A four-state model of the dipole moment μ_z of nitrosyl fluoride, bounded by hand

Nitrosyl fluoride, FNO, lies in the yz plane, with z pointing from N to O and F on the +y side. It has F–N = 1.48 Å, N–O = 1.14 Å and ∠FNO = 111°. Take the Coulomb Hamiltonian Ĥ of 8 electrons (16 more are frozen) in 8 orbitals: 1a″² 9a′² 2a″² 10a′² of Hartree–Fock (RHF) in cc-pVDZ, and the span of their 4 most occupied MP2 natural virtuals. A is the dipole moment μ_z, Σqz over all charges q, about the centre of nuclear charge (in D).

Keep only the RHF determinant Φ and the normalized parts 1a″² → 3a″² of ĤΦ, 2a″ → 3a″ of AΦ and 2a″ 10a′ → 3a″ 11a′ of ĤΦ. In that order, rounding defines a finite model. With rows separated by semicolons, the energy above Φ's, in 0.01 Eh, is
H = [0, 15, 0, 13; 15, 111, 3, 0; 0, 3, 53, −28; 13, 0, −28, 116],
and A = 0.589 + 0.1B, with
B = [0, 0, 26, 0; 0, −13, 0, 0; 26, 0, −29, 26; 0, 0, 26, −20].
Enclose ⟨B⟩ in the lowest eigenvector ψ of H, whose eigenvalue is E₀. Bounds are rounded outwards.

The bounds on s² and 2sΔ, and the second proof's energy U, are rounded up before they are used. Widths and the percentage come from the printed numbers.

Without its first row and column, H has Gershgorin discs that start at 111 − 3 = 108, 53 − 3 − 28 = 22 and 116 − 28 = 88. By interlacing, its second eigenvalue is at least β = 22. The discs of B give −81 ≤ B ≤ 26. A trial vector with mean energy U and variance σ² is within an angle of ψ whose sine s obeys s² ≤ σ²/(σ² + (β − U)²). If B has mean b and variance Δ² in it, splitting ψ along and across it gives b − 2sΔ − s²(b + 81) ≤ ⟨B⟩ ≤ b + 2sΔ + s²(26 − b).

Φ itself has U = b = 0, σ² = 15² + 13² = 394 and Δ² = 26² = 676. So s² ≤ 394/(394 + 22²) ≈ 0.449, 2sΔ ≤ 34.9, and ⟨B⟩ lies in [−72, 47].

First-order perturbation theory gives (1, −15/111, 0/53, −13/116), and 20 times that rounds to v = (20, −3, 0, −2). Then v·v = 413, Hv = (−71, −33, 47, 28) and Bv = (0, 39, 468, 40), so U = −1377/413 ≈ −3.3341, σ² = 9123/413 − U² ≈ 10.973, b = −197/413 ≈ −0.477 and Δ² = 222145/413 − b² ≈ 537.7. So s² ≤ 10.973/(10.973 + 25.334²) ≈ 0.0169, 2sΔ ≤ 6.03, and ⟨B⟩ lies in [−8, 7].

Correcting each entry but the first by its residual over H_ii − U gives (20, −3 + 43/114.3, −47/56.3, −2 − 21.3/119.3), and 5 times that rounds to v = (100, −13, −4, −11). Then v·v = 10306, Hv = (−338, 45, 57, 136) and Bv = (−104, 169, 2430, 116), so U = −36109/10306 ≈ −3.50369, σ² = 138014/10306 − U² ≈ 1.1158, b = −23593/10306 ≈ −2.289 and Δ² = 5957733/10306 − b² ≈ 572.8. So s² ≤ 1.1158/(1.1158 + 25.504²) ≈ 0.00172, 2sΔ ≤ 1.99, and ⟨B⟩ lies in [−4.5, −0.2].

A second proof needs no gap. If H + λB − L is positive, its mean in ψ gives λ⟨B⟩ ≥ L − E₀ ≥ L − U, with U = −3.503 from the last v. Each L is just under the lowest eigenvalue of H + λB, found numerically, at the best of 12 round λ of each sign. For λ = 0.05 and L = −3.696 that matrix is [3.696, 15, 1.3, 13; 15, 114.046, 3, 0; 1.3, 3, 55.246, −26.7; 13, 0, −26.7, 118.696]. Eliminating from the last row up, exactly but shown rounded, leaves [2.2722, 15, 4.2243; 15, 114.046, 3; 4.2243, 3, 49.24], then [1.9098, 14.7426; 14.7426, 113.8632], and finally 1.9098 − 14.7426²/113.8632 ≈ 0.001. All pivots are positive, so ⟨B⟩ ≥ (−3.696 + 3.503)/0.05 = −3.86.

For λ = −0.05 and L = −3.403 that matrix is [3.403, 15, −1.3, 13; 15, 115.053, 3, 0; −1.3, 3, 57.853, −29.3; 13, 0, −29.3, 120.403]. Eliminating from the last row up, exactly but shown rounded, leaves [1.9994, 15, 1.8635; 15, 115.053, 3; 1.8635, 3, 50.7229], then [1.9309, 14.8898; 14.8898, 114.8756], and finally 1.9309 − 14.8898²/114.8756 ≈ 0.001. All pivots are positive, so ⟨B⟩ ≤ (−3.403 + 3.503)/(−0.05) = −2.

The second proof's interval is 2.3 times narrower than the first proof's best. Together they put ⟨B⟩ in [−3.86, −2], and this model's ⟨A⟩ in [0.203, 0.389] D. Diagonalization (uncertified) gives E₀ = −3.520, a second eigenvalue of 42.6 against β = 22, and ⟨B⟩ = −2.924, of whose size the width is 64%. With all ¹A′ states of these orbitals, ⟨A⟩ would be 0.78; the bounds cover neither the truncation nor the rounding.